One electron on the bare nuclei of C₄H₇NO (SMILES CC(C#N)CO)

The 13 nuclei of C₄H₇NO are fixed by this idealized Z-matrix, in bohr and degrees:
C1
C2 C1 2.9
C3 C2 2.8 C1 110
N4 C3 2.2 C2 180
C5 C2 2.9 C1 112 C3 −125
O6 C5 2.7 C2 113 C1 50
H7 C1 2.05 C2 111 C3 180
H8 C1 2.05 C2 111 C3 −60
H9 C1 2.05 C2 112 C3 60
H10 C2 2.05 C1 108 H7 −60
H11 C5 2.05 C2 112 C1 175
H12 C5 2.05 C2 109 C1 −65
H13 O6 1.85 C5 108 C2 75
One nonrelativistic electron in ℝ³ has H = −½Δ − Σ Zᵢ/rᵢ in atomic units. We enclose the deepest levels of this ion, C₄H₇NO⁴⁵⁺.

Bounds are rounded outwards (lower ones down, upper ones up). Percentages come from the printed numbers.

Near a nucleus Z, the other 12 attract by Φ + U₁ + U₂ + …, where the multipole Uₗ has the angular mean square (Mₗrˡ)²/(2l+1), so M₁ is the field. Its 1s level should be near e = −Z²/2 − Φ. Distances are shown rounded, but all sums use them unrounded.
C1: Φ = 6/2.9 + 6/4.67 + 7/6.58 + 6/4.81 + 8/5.50 + 3×1/2.05 + 1/4.04 + 1/6.61 + 1/5.31 + 1/6.30 ≈ 9.330, so e ≈ −27.330. The fields, 0.71 from C2, 0.28 from C3, 0.26 from O6, 0.26 from C5 and 8 more, combine to M₁ = 1.31; M₂ = 0.229 and M₃ = 0.188.
C2: Φ = 2×6/2.9 + 6/2.8 + 7/5 + 8/4.67 + 2×1/4.11 + 2×1/4.13 + 1/2.05 + 1/4.06 + 1/5.21 ≈ 11.290, so e ≈ −29.290. The fields, 0.77 from C3, 0.71 from C1, 0.71 from C5, 0.37 from O6 and 8 more, combine to M₁ = 0.884; M₂ = 0.186 and M₃ = 0.260.
C3: Φ = 6/4.67 + 6/2.8 + 7/2.2 + 6/4.72 + 8/5.86 + 2×1/6.46 + 1/5.16 + 1/5.19 + 1/3.99 + 1/5.13 + 1/5.46 ≈ 10.571, so e ≈ −28.571. The fields, 1.4 from N4, 0.77 from C2, 0.28 from C1, 0.27 from C5 and 8 more, combine to M₁ = 0.356; M₂ = 1.01 and M₃ = 0.200.
N4: Φ = 6/6.58 + 6/5 + 6/2.2 + 6/6.65 + 8/7.43 + 1/8.50 + 1/6.73 + 1/6.76 + 1/6.02 + 1/6.68 + 1/8.52 + 1/6.54 ≈ 7.819, so e ≈ −32.319. The fields, 1.2 from C3, 0.24 from C2, 0.15 from O6, 0.14 from C1 and 8 more, combine to M₁ = 1.97; M₂ = 0.663 and M₃ = 0.270.
C5: Φ = 6/4.81 + 6/2.9 + 6/4.72 + 7/6.65 + 8/2.7 + 1/5.22 + 1/6.59 + 1/5.40 + 1/3.96 + 2×1/2.05 + 1/3.71 ≈ 10.630, so e ≈ −28.630. The fields, 1.1 from O6, 0.71 from C2, 0.27 from C3, 0.26 from C1 and 8 more, combine to M₁ = 1.29; M₂ = 0.284 and M₃ = 0.270.
O6: Φ = 6/5.50 + 6/4.67 + 6/5.86 + 7/7.43 + 6/2.7 + 1/5.94 + 1/7.46 + 1/5.05 + 1/6.31 + 1/3.91 + 1/3.76 + 1/1.85 ≈ 8.286, so e ≈ −40.286. The fields, 0.82 from C5, 0.29 from H13, 0.27 from C2, 0.20 from C1 and 8 more, combine to M₁ = 1.55; M₂ = 0.323 and M₃ = 0.167.

Cutting space into disjoint balls and their exterior, with Neumann conditions, lowers every level. For a nucleus alone in a ball of radius d, the slopes of hydrogen's regular s and p solutions at Zd give floors, in units of Z²: O (d = 1) has its first two levels above −0.501×64 and −0.159×64; N (d = 0.8) has its first two levels above −0.503×49 and −0.181×49; C (d = 0.9) has its first two levels above −0.504×36 and −0.183×36; H (d = 0.6) has no level under −2.557. In C2's ball the others attract by at most Σ Z/(distance − 0.9) ≈ 2×6/2 + 6/1.9 + 7/4.1 + 8/3.77 + 2×1/3.21 + 2×1/3.23 + 1/1.15 + 1/3.16 + 1/4.31, which rounds up to 15.7. The exterior's potential is harmonic, so it is lowest on some ball's surface. For each ball, here are that attraction, the floors under its first two levels, and the floor under the potential on its surface.
ball | others | first | second | surface
C1 | 12.7 | −30.9 | −19.3 | −19.4
C2 | 15.7 | −33.9 | −22.3 | −22.4
C3 | 15.0 | −33.2 | −21.6 | −21.7
N4 | 10.2 | −34.9 | −19.1 | −19.0
C5 | 14.9 | −33.1 | −21.5 | −21.6
O6 | 11.5 | −43.6 | −21.7 | −19.5
H13 (the worst H) | 14.3 | −16.9 | – | −16.0
So at most 6 levels lie under ρ = −22.4, set by C2's surface, and the ground energy is at least −43.6, against −1058 for the united atom.

With that count, Temple's lower bound lies about σ²/(−22.4 − e) under the energy of a trial function with variance σ². A plain 1s has σ² ≈ M₁²/Z² + 9M₂²/2Z⁴ + 45M₃²/Z⁶. The factor 1 + Σ Uₗ(1/(lZ²) + r/((l+1)Z)), over l ≤ L, cancels those multipoles and gains about 9M₁²/4Z⁴ + 15M₂²/2Z⁶ + 525M₃²/8Z⁸.
C1: σ² ≈ 1.31²/36 + 0.229²/288 + 0.188²/1037 ≈ 0.048, and with every remainder bounded it is at most 0.049, costing 0.049/4.93 = 0.0099. Polarizing gains 0.0030 + 8.4×10⁻⁶ + 1.4×10⁻⁶, and leaves σ² ≤ 0.00049, 0.00014, 9.5×10⁻⁵ for L = 1, 2, 3.
C2: σ² ≈ 0.884²/36 + 0.186²/288 + 0.260²/1037 ≈ 0.022, and with every remainder bounded it is at most 0.023, costing 0.023/6.89 = 0.0033. Polarizing gains 0.0014 + 5.6×10⁻⁶ + 2.6×10⁻⁶, and leaves σ² ≤ 0.00019, 9.9×10⁻⁵, 2.2×10⁻⁵ for L = 1, 2, 3.
C3: σ² ≈ 0.356²/36 + 1.01²/288 + 0.200²/1037 ≈ 0.0071, and with every remainder bounded it is at most 0.0074, costing 0.0074/6.17 = 0.0012. Polarizing gains 0.00022 + 0.00016 + 1.6×10⁻⁶, and leaves σ² ≤ 0.0038, 8.9×10⁻⁵, 4.4×10⁻⁵ for L = 1, 2, 3.
N4: σ² ≈ 1.97²/49 + 0.663²/534 + 0.270²/2614 ≈ 0.080, and with every remainder bounded it is at most 0.081, costing 0.081/9.92 = 0.0082. Polarizing gains 0.0036 + 2.8×10⁻⁵ + 8.3×10⁻⁷, and leaves σ² ≤ 0.0014, 0.00017, 0.00013 for L = 1, 2, 3.
C5: σ² ≈ 1.29²/36 + 0.284²/288 + 0.270²/1037 ≈ 0.047, and with every remainder bounded it is at most 0.047, costing 0.047/6.23 = 0.0075. Polarizing gains 0.0029 + 1.3×10⁻⁵ + 2.8×10⁻⁶, and leaves σ² ≤ 0.00047, 0.00018, 8.5×10⁻⁵ for L = 1, 2, 3.
O6: σ² ≈ 1.55²/64 + 0.323²/910 + 0.167²/5825 ≈ 0.038, and with every remainder bounded it is at most 0.038, costing 0.038/17.9 = 0.0021. Polarizing gains 0.0013 + 3.0×10⁻⁶ + 1.1×10⁻⁷, and leaves σ² ≤ 0.00018, 2.0×10⁻⁵, 1.4×10⁻⁵ for L = 1, 2, 3.

Lehmann's method treats the 6 functions together: if (H−λ)(H−ρ) is negative on the span of m of them, m levels lie between λ and ρ. Terms between sites are bounded by Cauchy–Schwarz. This and Ritz's upper bounds take 0.8 s of interval arithmetic. The table has each level's enclosure without polarization, its widths before rounding as L grows, and the best enclosure.
level | near | L=0 | widths at L=1, 2, 3 | best | width/Φ
1 | O6 | [−40.2880, −40.2858] | 9×10⁻⁶, 1×10⁻⁶, 7×10⁻⁷ | [−40.2871379, −40.2871371] | 1×10⁻⁵%
2 | N4 | [−32.3271, −32.3189] | 0.0001, 2×10⁻⁵, 1×10⁻⁵ | [−32.32266, −32.32264] | 0.0003%
3 | C2 | [−29.2936, −29.2903] | 3×10⁻⁵, 1×10⁻⁵, 3×10⁻⁶ | [−29.291714, −29.291710] | 4×10⁻⁵%
4 | C5 | [−28.6373, −28.6297] | 7×10⁻⁵, 3×10⁻⁵, 1×10⁻⁵ | [−28.63265, −28.63262] | 0.0003%
5 | C3 | [−28.5718, −28.5705] | 0.0006, 2×10⁻⁵, 1×10⁻⁵ | [−28.57099, −28.57097] | 0.0002%
6 | C1 | [−27.3395, −27.3295] | 0.0001, 3×10⁻⁵, 2×10⁻⁵ | [−27.33259, −27.33256] | 0.0003%

The C levels spread over at least 1.95, from C2 up to C1. To more digits N4's e is in [−32.3189565, −32.3189564], so level 2 lies between 0.00368 and 0.00371 below it. The balls' −43.6 was 8.2% too low.